A spin glass with local fields on the honeycomb lattice, repeating every 32 sites

The infinite honeycomb lattice consists of the integer points (x, y) with x − y not divisible by 3, with metric R² = x² + xy + y². Spins σ = ±1 have H = −Σ J σσ′ − Σ η σ, with bonds on the pairs at R² = 1. The couplings have periods (4,4) and (−4,8). A cell's sites are a (1,0), b (0,1), c (2,1), d (0,2), e (1,2), f (3,2), g (−1,3), h (1,3), i (2,3), j (4,3), k (−1,4), l (0,4), m (2,4), n (3,4), o (−2,5), p (0,5), q (1,5), r (3,5), s (−2,6), t (−1,6), u (1,6), v (2,6), w (−3,7), x (−1,7), y (0,7), z (2,7), A (−2,8), B (0,8), C (1,8), D (−1,9), F (1,9), G (0,10). Two letters name a bond, which may cross into the next cell. Unless listed, J = 1 and η = 0.

Sample 1: J = −1 on dg, fi, tx, vz; η = −1 on u; η = 1 on k; η = −2 on f, g, x, A; η = 2 on b, m, s, D.
Sample 2: J = −1 on fG, pq; η = −1 on g, h, n, o, G; η = 1 on F; η = 2 on j, A, C.
Sample 3: J = −1 on ab, br, fG, gz, jn, nr, qu, vz, xy, FG; η = −1 on j, n, s, t, x, y; η = 1 on b, c, g, B; η = −2 on m, o, p, q, v, F; η = 2 on h, k, A, G.
Sample 4: J = −1 on cA, hi, ko, mn, oF, sw, BC; η = −1 on a, f, v, D; η = 1 on g, m, B; η = −2 on b, j; η = 2 on h, p.

Bound each sample's ground-state energy per cell, E₀, over all configurations of the infinite lattice.

Per cell, E = −S + 2W, where S is the sum of the strengths |J| and |η|, and W is that sum over the broken (positive) terms. A loop with a negative product of J, or a path [a…b] with a negative product of J and its two end fields, must break one of these terms. If such loops and paths are weighted so that those through each term add to at most its strength, their total weight is at most W. Those tried here repeat no letter, paths have at most 6 terms, and loops must close in the infinite lattice.

Sample 1 has S = 66. Its shortest candidates have 3 terms ([fD], [gk]), and the best weights give W ≥ 2. Breaking fD, gk in every cell would pay for these, but gives [baA] no break. Allowing up to 4, 5, 6 terms (5, 15, 37 candidates) gives 5, 5, 8.
The certificate puts weight 1 on [fD], [gk], [brvu], [swaA], [bdecA], [fGFos], [gzCBD], [mquyx]. So E₀ ≥ −66 + 2·8 = −50.
Setting σ = −1 only on f, g, x, z, A breaks aA, cA, fD, fG, gk, xy, zC, u (a single letter is a field), so W = 8 and E₀ = −50. The shortest loops and paths proved 25% of W.

Sample 2 has S = 60. Its shortest candidates have 3 terms ([FG], [jG], [jn], [oF]), and the best weights give W ≥ 3. Breaking jn, jG, F in every cell would pay for these, but gives [gzC] no break. Allowing up to 4, 5, 6 terms (7, 14, 32 candidates) gives 4, 5, 7.
The certificate puts weight 1 on [jG], [jn], [oF], [gzC], [hecA], fDBCFG, himqpl. So E₀ ≥ −60 + 2·7 = −46.
Setting σ = +1 on the whole cell breaks fG, pq, g, h, n, o, G, so W = 7 and E₀ = −46. The shortest loops and paths proved 43% of W.

Sample 3 has S = 78. Its shortest candidates have 3 terms ([jG], [jn], [ko], [xA], [xy], [yB]), and the best weights give W ≥ 4. Breaking ko, xA, j, y in every cell would pay for these, but gives [baA] no break. Allowing up to 4, 5, 6 terms (24, 66, 149 candidates) gives 10, 12, 13.
The certificate puts weight 1 on [jG], [ko], [xA], [brn], [gzv], [hlp], [him], [quv], [txy], [BCF], [cDfG], abdecA, [mnjws]. So E₀ ≥ −78 + 2·13 = −52.
Setting σ = −1 only on a, f, i, m, n, o, p, q, s, t, w, x, z, C, F breaks aA, br, fD, hi, jw, ko, lp, xA, BC, j, v, y, so W = 13 and E₀ = −52. The shortest loops and paths proved 31% of W. A ground state can break terms with spare strength only at zero density, and here these are aw, dg, eh, fi, gk, kl, mq, os, oF, pq, pt, rv, st, uy, yB, zC, BD, FG, k, o, p, q, A, F.

Sample 4 has S = 63. Its shortest candidate has 3 terms ([BD]), and the best weights give W ≥ 1. Breaking BD in every cell would pay for it, but gives [bdg] no break. Allowing up to 4, 5, 6 terms (6, 15, 43 candidates) gives 3, 5, 7.
The certificate puts weight 1 on [fDB], [gzv], [him], [aAcD], [bdeh], klptso, mnrvuq. So E₀ ≥ −63 + 2·7 = −49.
Setting σ = +1 only on h, l, m, o, p, q, s, t, u, x, y, A, B breaks aA, eh, im, kl, uv, BD, g, so W = 7 and E₀ = −49. The shortest loops and paths proved 14% of W.

All this took 0.2 s, with the cell's loops and paths already listed.